Moment bounds for a linear bridge between formally t₂g² and t₂g³ ions

The cluster has eight orbitals and nine electrons, with model parameters in eV:
- ions A and B: orbitals xz, yz and xy at ε = −11, with xy raised by 0.5; U = 6, J = 1
- ligand L: orbitals x and y at ε = 0; no interaction
Each atom has Σ εᵢnᵢ + U Σ nᵢ↑nᵢ↓, plus Kanamori's (U − 5J/2)nᵢnⱼ − 2J Sᵢ·Sⱼ + J(c†ᵢ↑c†ᵢ↓cⱼ↓cⱼ↑ + h.c.) for each pair of its orbitals. The hopping −t Σσ (c†ᵢσ cⱼσ + h.c.) has t = 0.5 for A(xz)–L(x), A(yz)–L(y), B(xz)–L(x) and B(yz)–L(y).

E(S) is this finite model's lowest energy with total spin S, measured from −47 eV, the rounded minimum without hopping. Do high-degree operators on single atoms or bilinears between atoms give the better lower bound?

Bounds are rounded outwards (lower ones down, upper ones up). Gaps and percentages come from the printed numbers.

Writing n(s) for n electrons with spin s, the interacting atoms have these lowest energies at and near their fillings:
- A and B: 2(0) at −17; 2(1) at −19; 3(1/2) at −20.618; 3(3/2) at −23.5; 4(0) at −18.732; 4(1) at −20.5

Without hopping, a lowest state has 3(3/2) on A, 3(1/2) on L and 3(3/2) on B, at −23.5 − 23.5. With it, numerical eigenvectors give E(1/2) ≤ −0.3842, E(3/2) ≤ −0.4229, E(5/2) ≤ −0.4589 and E(7/2) ≤ −0.1583. For certified lower bounds we minimize ⟨H⟩ over symmetric moments that make ⟨X†Y⟩ positive semidefinite for X and Y in one list for the whole cluster, in a state annihilated by Σnᵢ − 9, by the total Sᶻ − S and S⁺, and by operators that lead to an impossible sector. The list always has 1, c, c† and the bilinears within each atom.

One route adds the bilinears between atoms, which gives the D, Q and G conditions. The other makes each interacting atom's density matrix positive, and adds the spin-½ parts of its cubic operators c†cc and quintic ones c†c†ccc, with adjoints, in which just one orbital, a hopping one, appears an odd number of times. For example, with A's orbitals numbered in order, the commutator of c₁↑ with that atom's energy is −11c₁↑ + 6n₁↓c₁↑ + 3n₂↑c₁↑ + 4n₂↓c₁↑ − S⁻₂c₁↓ + c†₁↓c₂↓c₂↑ + 3n₃↑c₁↑ + 4n₃↓c₁↑ − S⁻₃c₁↓ + c†₁↓c₃↓c₃↑. Spin dressing adds Sᶻc↑ + S⁻c↓, with an ion's spin and another atom's hopping electron.

constraints | moments for each S | seconds | E(1/2) ≥ | E(3/2) ≥ | E(5/2) ≥ | gap/|E(5/2)|
atomic density matrices | 132, 132, 132 | 0.5 | −2.450 | −2.252 | −1.753 | 282%
those + cubic | 216, 216, 216 | 1.3 | −0.832 | −0.828 | −0.730 | 59%
those + cubic + quintic | 938, 938, 938 | 14 | −0.803 | −0.796 | −0.708 | 54%
DQG | 208, 208, 208 | 1.1 | −0.515 | −0.5223 | −0.4678 | 1.9%
DQG + atomic density matrices | 246, 246, 246 | 2.1 | −0.514 | −0.5221 | −0.4676 | 1.9%
both routes | 1024, 1024, 1024 | 19 | −0.506 | −0.5107 | −0.4623 | 0.74%
both + spin dressing | 1209, 1209, 1209 | 40 | −0.502 | −0.5074 | −0.4623 | 0.74%

For the sextet, which hopping takes down to −0.459 eV, the atomic route leaves 28 times the gap that DQG does. The trial states put the quartet 36 meV above the sextet, but the best bracket on E(3/2) is 84.5 meV wide, so the table doesn't prove that order. These are some uncertified optimal moments for S = 5/2, each rounded on its own, where a hop is Σσ (c†c + h.c.).

mean of | first row | with cubic | DQG | last row | trial state, symmetrized
electrons in A(xz) | 1.000 | 1.021 | 1.022 | 1.020 | 1.020
electrons in A(xy) | 1.000 | 1.000 | 1.000 | 1.000 | 1.000
electrons in L(x) | 1.500 | 1.457 | 1.457 | 1.459 | 1.461
spin squared on A | 3.708 | 3.618 | 3.628 | 3.634 | 3.637
hop A(xz)–L(x) | 0.919 | 0.580 | 0.452 | 0.447 | 0.441
spin product of A and B | 0.560 | 1.314 | 2.124 | 2.144 | 2.153

Scaling every hopping changes the comparison as follows.

S | factor | E(S) ≤ | with cubic | gap | DQG | gap
1/2 | 0.25 | −0.0242 | −0.0571 | 136% | −0.0326 | 35%
1/2 | 0.5 | −0.0968 | −0.224 | 131% | −0.1305 | 35%
1/2 | 2 | −1.5006 | −2.709 | 81% | −1.901 | 27%
1/2 | 4 | −5.4329 | −7.397 | 36% | −6.029 | 11%
3/2 | 0.25 | −0.0270 | −0.0571 | 111% | −0.0332 | 23%
3/2 | 0.5 | −0.1076 | −0.224 | 108% | −0.1330 | 24%
3/2 | 2 | −1.6015 | −2.660 | 66% | −1.900 | 19%
3/2 | 4 | −5.6078 | −7.052 | 26% | −5.977 | 6.6%
5/2 | 0.25 | −0.029783 | −0.0568 | 91% | −0.029867 | 0.28%
5/2 | 0.5 | −0.1182 | −0.219 | 85% | −0.1193 | 0.93%
5/2 | 2 | −1.6560 | −2.127 | 28% | −1.6848 | 1.7%
5/2 | 4 | −5.0831 | −5.689 | 12% | −5.1093 | 0.52%